Which excitation classes a density-matrix bound needs: phosphinine (C₅H₅P), (6e, 6o)

The model geometry is planar C2v, with these bond lengths in Å: C1–C2, C1–C5 1.39; C2–C3, C4–C5 1.38; C3–P, C4–P 1.73; C1–H1 1.08; C2–H2, C5–H5 1.08; C3–H3, C4–H4 1.08. Angles: C5–C1–C2 122°, C3–C2–C1 123°, H2–C2–C1 118°, H3–C3–C2 118°. H is the Coulomb Hamiltonian of 6 electrons in the 6 natural orbitals of a ¹A₁ CASSCF/6-31G solution, with 22 inner orbitals (13 a₁, 1 b₁, 8 b₂) kept full. This finite model is defined by its integrals in double precision, and its lower bounds say nothing about the continuum.

Orbitals (C2v labels; main atomic weights):
1 (b₁): π(C–C, C–P); C2/C5 2p 38%, C3/C4 2p 30%, C1 2p 20%
2 (a₂): π(C2–C3, C4–C5); C3/C4 2p 52%, C2/C5 2p 48%
3 (b₁): π(C–C, C–P); P 3p 42%, C1 2p 29%
4 (b₁): π*(C–C, C–P); P 3p 38%, C1 2p 29%, C3/C4 2p 23%
5 (a₂): π*(C2–C3, C4–C5); C2/C5 2p 51%, C3/C4 2p 48%
6 (b₁): π*(C–C, C–P); C2/C5 2p 41%, C3/C4 2p 28%, C1 2p 22%

The determinant Φ with occupations |222000⟩ lies at −532.8456 hartree. E is H's lowest singlet eigenvalue, in millihartree (mEh) from there, and −E will be called the correlation energy. If operators are sorted by whether each index is filled or empty in Φ, which classes tighten the lower bound?

Energy bounds are rounded outwards (lower ones down, upper ones up). The gaps and percentages that follow come from the printed numbers.

⟨H⟩ is linear in the one- and two-electron density matrices (the moments), so its minimum under conditions that every state obeys is a lower bound, here certified in interval arithmetic. The minimizing moments are called the optimum. With annihilators a, occupations n = a†a and their total N, ⟨B†B⟩ ≥ 0 for any linear combination B of monomials aa (D), a†a† (Q) or a†a (G). For aaa (T1) or a†aa (T2), the three-electron terms cancel in ⟨B†B + BB†⟩ ≥ 0. The moments are spin-invariant, and obey the sum rules ⟨X(N − 6)⟩ = ⟨XS_z⟩ = 0 for X = 1 or a†a.

Full CI (95 ¹A₁ functions) gives a state Ψ with the leading weights |222000⟩ 0.865, |211110⟩ 0.036, |220200⟩ 0.032, |202020⟩ 0.021, |112011⟩ 0.016, |121101⟩ 0.014 and occupations 1.953, 1.892, 1.874, 0.129, 0.108, 0.044. Ψ proves E ≤ −77.536 and is numerically exact, so a lower bound's gap to that is its own slack. DQG gives E ≥ −89.88 in 0.2 s, a gap of 12.344 mEh, or 16% of the correlation energy.

Write o for an annihilator on the filled orbitals 1, 2 and 3, and v for one on the empty 4, 5 and 6. The column Φ has ⟨B†B⟩, or ⟨B†B + BB†⟩, in Φ for a monomial B on distinct spin orbitals. Moments are uncertified. Barring one class of monomials from the B of DQG gives:
class | monomials | Φ | E ≥ without it | factor on the gap
oo (D) | C(6,2) = 15 | 1 | −93.06 | ×1.26
ov (D) | 6×6 = 36 | 0 | −91.55 | ×1.14
vv (D) | C(6,2) = 15 | 0 | −93.09 | ×1.26
o†o† (Q) | C(6,2) = 15 | 0 | −92.62 | ×1.22
o†v† (Q) | 6×6 = 36 | 0 | −91.27 | ×1.11
v†v† (Q) | C(6,2) = 15 | 1 | −92.60 | ×1.22
o†o (G) | 6×6 = 36 | 0 | −131.9 | ×4.40
o†v (G) | 6×6 = 36 | 0 | −190.8 | ×9.18
v†o (G) | 6×6 = 36 | 1 | −177.5 | ×8.10
v†v (G) | 6×6 = 36 | 0 | −143.7 | ×5.36

Without vv, the optimum violates D, for example on orbitals 3 [π(C–C, C–P)] and 4, 6 [π*(C–C, C–P)]. Take B₁ = a₃↓a₃↑, B₂ = a₄↓a₄↑ and B₃ = a₆↓a₆↑.
rounded mean of | Ψ | optimum
B₁†B₁ = n₃↑n₃↓ | 0.911 | 0.916
B₂†B₂ = n₄↑n₄↓ | 0.038 | 0.038
B₃†B₃ = n₆↑n₆↓ | 0.006 | 0.010
B₁†B₂ = a†₃↑a†₃↓a₄↓a₄↑ | −0.177 | −0.180
B₁†B₃ = a†₃↑a†₃↓a₆↓a₆↑ | −0.028 | −0.074
B₂†B₃ = a†₄↑a†₄↓a₆↓a₆↑ | 0.008 | 0.003
For B = B₁ + 3B₂ + 3B₃, the last column gives ⟨B†B⟩ = 0.916 + 9×0.038 + 9×0.010 − 6×0.180 − 6×0.074 + 18×0.003 = −0.122, against 0.221 in Ψ.

Without o†o†, the optimum violates Q, for example on orbitals 2 [π(C2–C3, C4–C5)], 3 [π(C–C, C–P)] and 4 [π*(C–C, C–P)]. Take B₁ = a†₄↑a†₄↓, B₂ = a†₃↑a†₃↓ and B₃ = a†₂↑a†₂↓.
rounded mean of | Ψ | optimum
B₁†B₁ = (1−n₄↑)(1−n₄↓) = 1 − n₄↑ − n₄↓ + n₄↑n₄↓ | 0.9093 | 0.9128
B₂†B₂ = (1−n₃↑)(1−n₃↓) = 1 − n₃↑ − n₃↓ + n₃↑n₃↓ | 0.0367 | 0.0367
B₃†B₃ = (1−n₂↑)(1−n₂↓) = 1 − n₂↑ − n₂↓ + n₂↑n₂↓ | 0.0272 | 0.0263
B₁†B₂ = a₄↓a₄↑a†₃↑a†₃↓ = a†₃↑a†₃↓a₄↓a₄↑ | −0.1771 | −0.1775
B₁†B₃ = a₄↓a₄↑a†₂↑a†₂↓ = a†₂↑a†₂↓a₄↓a₄↑ | −0.0335 | −0.0737
B₂†B₃ = a₃↓a₃↑a†₂↑a†₂↓ = a†₂↑a†₂↓a₃↓a₃↑ | 0.0109 | 0.0007
For B = B₁ + 4B₂ + 2B₃, the last column gives ⟨B†B⟩ = 0.9128 + 16×0.0367 + 4×0.0263 − 8×0.1775 − 4×0.0737 + 16×0.0007 = −0.0984, against 0.2289 in Ψ.

Without o†v, the optimum violates G, for example on orbitals 2 [π(C2–C3, C4–C5)], 3 [π(C–C, C–P)], 4 [π*(C–C, C–P)] and 5 [π*(C2–C3, C4–C5)]. Take B₁ = a†₄↑a₂↑, B₂ = a†₃↑a₅↑ and B₃ = a†₃↓a₅↓.
rounded mean of | Ψ | optimum
B₁†B₁ = n₂↑(1−n₄↑) = n₂↑ − n₂↑n₄↑ | 0.903 | 0.832
B₂†B₂ = (1−n₃↑)n₅↑ = n₅↑ − n₃↑n₅↑ | 0.021 | 0.131
B₃†B₃ = (1−n₃↓)n₅↓ = n₅↓ − n₃↓n₅↓ | 0.021 | 0.131
B₁†B₂ = a†₂↑a₄↑a†₃↑a₅↑ = a†₂↑a†₃↑a₅↑a₄↑ | 0.079 | 0.338
B₁†B₃ = a†₂↑a₄↑a†₃↓a₅↓ = a†₂↑a†₃↓a₅↓a₄↑ | 0.104 | 0.184
B₂†B₃ = a†₅↑a₃↑a†₃↓a₅↓ = −a†₃↓a†₅↑a₅↓a₃↑ | 0.017 | −0.008
For B = B₁ − 2B₂ − B₃, the last column gives ⟨B†B⟩ = 0.832 + 4×0.131 + 0.131 − 4×0.338 − 2×0.184 − 4×0.008 = −0.265, against 0.552 in Ψ.

Now add one three-index class to DQG. An eigenvalue is the least value of a condition's mean square over B with coefficients of norm 1, here at the DQG optimum (– if above −10⁻⁵).
class | monomials | Φ | eigenvalue | E ≥ | gap closed
ooo (T1) | C(6,3) = 20 | 1 | – | −89.88 | 0%
oov (T1) | C(6,2)×6 = 90 | 0 | −0.0090 | −85.45 | 36%
ovv (T1) | 6×C(6,2) = 90 | 0 | −0.0091 | −85.59 | 35%
vvv (T1) | C(6,3) = 20 | 1 | – | −89.88 | 0%
o†oo (T2) | 6×C(6,2) = 90 | 0 | −0.0012 | −89.87 | 0.1%
o†ov (T2) | 6×6×6 = 216 | 0 | −0.017 | −85.59 | 35%
o†vv (T2) | 6×C(6,2) = 90 | 1 | – | −89.88 | 0%
v†oo (T2) | 6×C(6,2) = 90 | 1 | – | −89.88 | 0%
v†ov (T2) | 6×6×6 = 216 | 0 | −0.017 | −85.68 | 34%
v†vv (T2) | 6×C(6,2) = 90 | 0 | −0.0019 | −89.86 | 0.2%

Within oov, the DQG optimum violates T1, for example on orbitals 1 [π(C–C, C–P)], 2 [π(C2–C3, C4–C5)], 3 [π(C–C, C–P)], 4 [π*(C–C, C–P)], 5 [π*(C2–C3, C4–C5)] and 6 [π*(C–C, C–P)]. Take B₁ = a₆↑a₃↑a₁↓, B₂ = a₅↑a₃↑a₂↓ and B₃ = a₄↑a₃↓a₃↑ (braces are anticommutators).
rounded mean of | Ψ | DQG
{B₁†, B₁} = n₁↓n₃↑n₆↑ + (1−n₁↓)(1−n₃↑)(1−n₆↑) = 1 − n₁↓ − n₃↑ − n₆↑ + n₁↓n₃↑ + n₁↓n₆↑ + n₃↑n₆↑ | 0.0095 | 0.0079
{B₂†, B₂} = n₂↓n₃↑n₅↑ + (1−n₂↓)(1−n₃↑)(1−n₅↑) | 0.0073 | 0.0038
{B₃†, B₃} = n₃↑n₃↓n₄↑ + (1−n₃↑)(1−n₃↓)(1−n₄↑) | 0.0049 | 0.0030
{B₁†, B₂} = [n₃↑ + (1−n₃↑)]a†₁↓a†₆↑a₅↑a₂↓ = a†₁↓a†₆↑a₅↑a₂↓ | 0.0050 | 0.0053
{B₁†, B₃} = −[n₃↑ + (1−n₃↑)]a†₁↓a†₆↑a₄↑a₃↓ = −a†₁↓a†₆↑a₄↑a₃↓ | 0.0031 | 0.0059
{B₂†, B₃} = −[n₃↑ + (1−n₃↑)]a†₂↓a†₅↑a₄↑a₃↓ = −a†₂↓a†₅↑a₄↑a₃↓ | −0.0017 | −0.0044
For B = B₁ − B₂ − B₃, the last column gives ⟨B†B + BB†⟩ = 0.0079 + 0.0038 + 0.0030 − 2×0.0053 − 2×0.0059 − 2×0.0044 = −0.0165, against 0.0021 in Ψ. Alone, this 3×3 block gives E ≥ −88.33, closing 13% of the gap.

Two classes in the same B also bring their cross terms. The best six of the 21 pairs within T1 or T2:
pair | their separate shares | E ≥ | gap closed
ooo with ovv | 0% and 35% | −83.47 | 52%
oov with vvv | 36% and 0% | −83.50 | 52%
o†ov with v†ov | 35% and 34% | −83.52 | 52%
oov with ovv | 36% and 35% | −83.70 | 50%
o†vv with v†ov | 0% and 34% | −84.23 | 46%
o†ov with v†oo | 35% and 0% | −84.32 | 45%

Across ooo and ovv, the DQG optimum violates T1, for example on orbitals 1 [π(C–C, C–P)], 2 [π(C2–C3, C4–C5)], 3 [π(C–C, C–P)], 4 [π*(C–C, C–P)] and 5 [π*(C2–C3, C4–C5)]. Take B₁ = a₃↑a₂↑a₁↑ and B₂ = a₅↑a₄↑a₁↑.
rounded mean of | Ψ | DQG
{B₁†, B₁} = n₁↑n₂↑n₃↑ + (1−n₁↑)(1−n₂↑)(1−n₃↑) = 1 − n₁↑ − n₂↑ − n₃↑ + n₁↑n₂↑ + n₁↑n₃↑ + n₂↑n₃↑ | 0.872 | 0.883
{B₂†, B₂} = n₁↑n₄↑n₅↑ + (1−n₁↑)(1−n₄↑)(1−n₅↑) | 0.015 | 0.005
{B₁†, B₂} = [n₁↑ + (1−n₁↑)]a†₂↑a†₃↑a₅↑a₄↑ = a†₂↑a†₃↑a₅↑a₄↑ | 0.079 | 0.094
In the last column the cross term's size exceeds the Cauchy–Schwarz limit √(0.883×0.005) = 0.066. For B = B₁ − 7B₂, ⟨B†B + BB†⟩ = 0.883 + 49×0.005 − 14×0.094 = −0.188, against 0.501 in Ψ. Alone, this 2×2 block gives E ≥ −89.71, closing 1.4% of the gap.

Across o†ov and v†ov, the DQG optimum violates T2, for example on orbitals 1 [π(C–C, C–P)], 2 [π(C2–C3, C4–C5)], 3 [π(C–C, C–P)], 4 [π*(C–C, C–P)], 5 [π*(C2–C3, C4–C5)] and 6 [π*(C–C, C–P)]. Take B₁ = a†₃↓a₄↑a₁↑, B₂ = a†₂↓a₅↑a₁↑, B₃ = a†₄↓a₆↑a₁↑ and B₄ = a†₄↓a₅↑a₂↑, with {B₁†, B₄} = 0.
rounded mean of | Ψ | DQG
{B₁†, B₁} = n₁↑(1−n₃↓)n₄↑ + (1−n₁↑)n₃↓(1−n₄↑) = n₃↓ − n₁↑n₃↓ + n₁↑n₄↑ − n₃↓n₄↑ | 0.0574 | 0.0513
{B₂†, B₂} = n₁↑(1−n₂↓)n₅↑ + (1−n₁↑)n₂↓(1−n₅↑) | 0.0452 | 0.0345
{B₃†, B₃} = n₁↑(1−n₄↓)n₆↑ + (1−n₁↑)n₄↓(1−n₆↑) | 0.0096 | 0.0128
{B₄†, B₄} = n₂↑(1−n₄↓)n₅↑ + (1−n₂↑)n₄↓(1−n₅↑) | 0.0098 | 0.0068
{B₁†, B₂} = −[n₁↑ + (1−n₁↑)]a†₂↓a†₄↑a₅↑a₃↓ = −a†₂↓a†₄↑a₅↑a₃↓ | −0.0389 | −0.0408
{B₁†, B₃} = [n₁↑ + (1−n₁↑)]a†₄↑a†₄↓a₆↑a₃↓ = a†₄↑a†₄↓a₆↑a₃↓ | 0.0007 | 0.0035
{B₂†, B₃} = −[n₁↑ + (1−n₁↑)]a†₄↓a†₅↑a₆↑a₂↓ = −a†₄↓a†₅↑a₆↑a₂↓ | 0.0010 | 0.0029
{B₂†, B₄} = −[n₅↑ + (1−n₅↑)]a†₁↑a†₄↓a₂↓a₂↑ = −a†₁↑a†₄↓a₂↓a₂↑ | −0.0012 | −0.0031
{B₃†, B₄} = [(1−n₄↓) + n₄↓]a†₁↑a†₆↑a₅↑a₂↑ = a†₁↑a†₆↑a₅↑a₂↑ | 0.0063 | 0.0074
For B = B₁ + B₂ − B₃ + B₄, the last column gives ⟨B†B + BB†⟩ = 0.0513 + 0.0345 + 0.0128 + 0.0068 − 2×0.0408 − 2×0.0035 − 2×0.0029 − 2×0.0031 − 2×0.0074 = −0.0100, against 0.0258 in Ψ. Alone, this 4×4 block gives E ≥ −89.68, closing 1.6% of the gap.

From the best pair, classes are added according to the eigenvalue that they expose at the last optimum.
added | eigenvalue | spin-adapted operators | E ≥ | gap over −E | DQG gap closed | seconds
ooo, ovv | −0.014 | 45 | −83.47 | 7.7% | 52% | 0.2
oov | −0.0065 | 81 | −80.97 | 4.4% | 72% | 0.3
vvv | −0.0011 | 90 | −80.48 | 3.8% | 76% | 0.3
o†ov, v†ov | −0.00070 | 252 | −80.42 | 3.7% | 77% | 0.5
o†vv | −0.00081 | 288 | −80.06 | 3.3% | 80% | 0.6
o†oo | −0.00091 | 324 | −79.278 | 2.2% | 86% | 0.7
v†vv | −0.00055 | 360 | −78.789 | 1.6% | 90% | 0.9
v†oo | −0.00042 | 396 | −78.071 | 0.69% | 96% | 0.9

With 11% of the operators, ooo and ovv bring 54% of what all of T1 and T2 bring.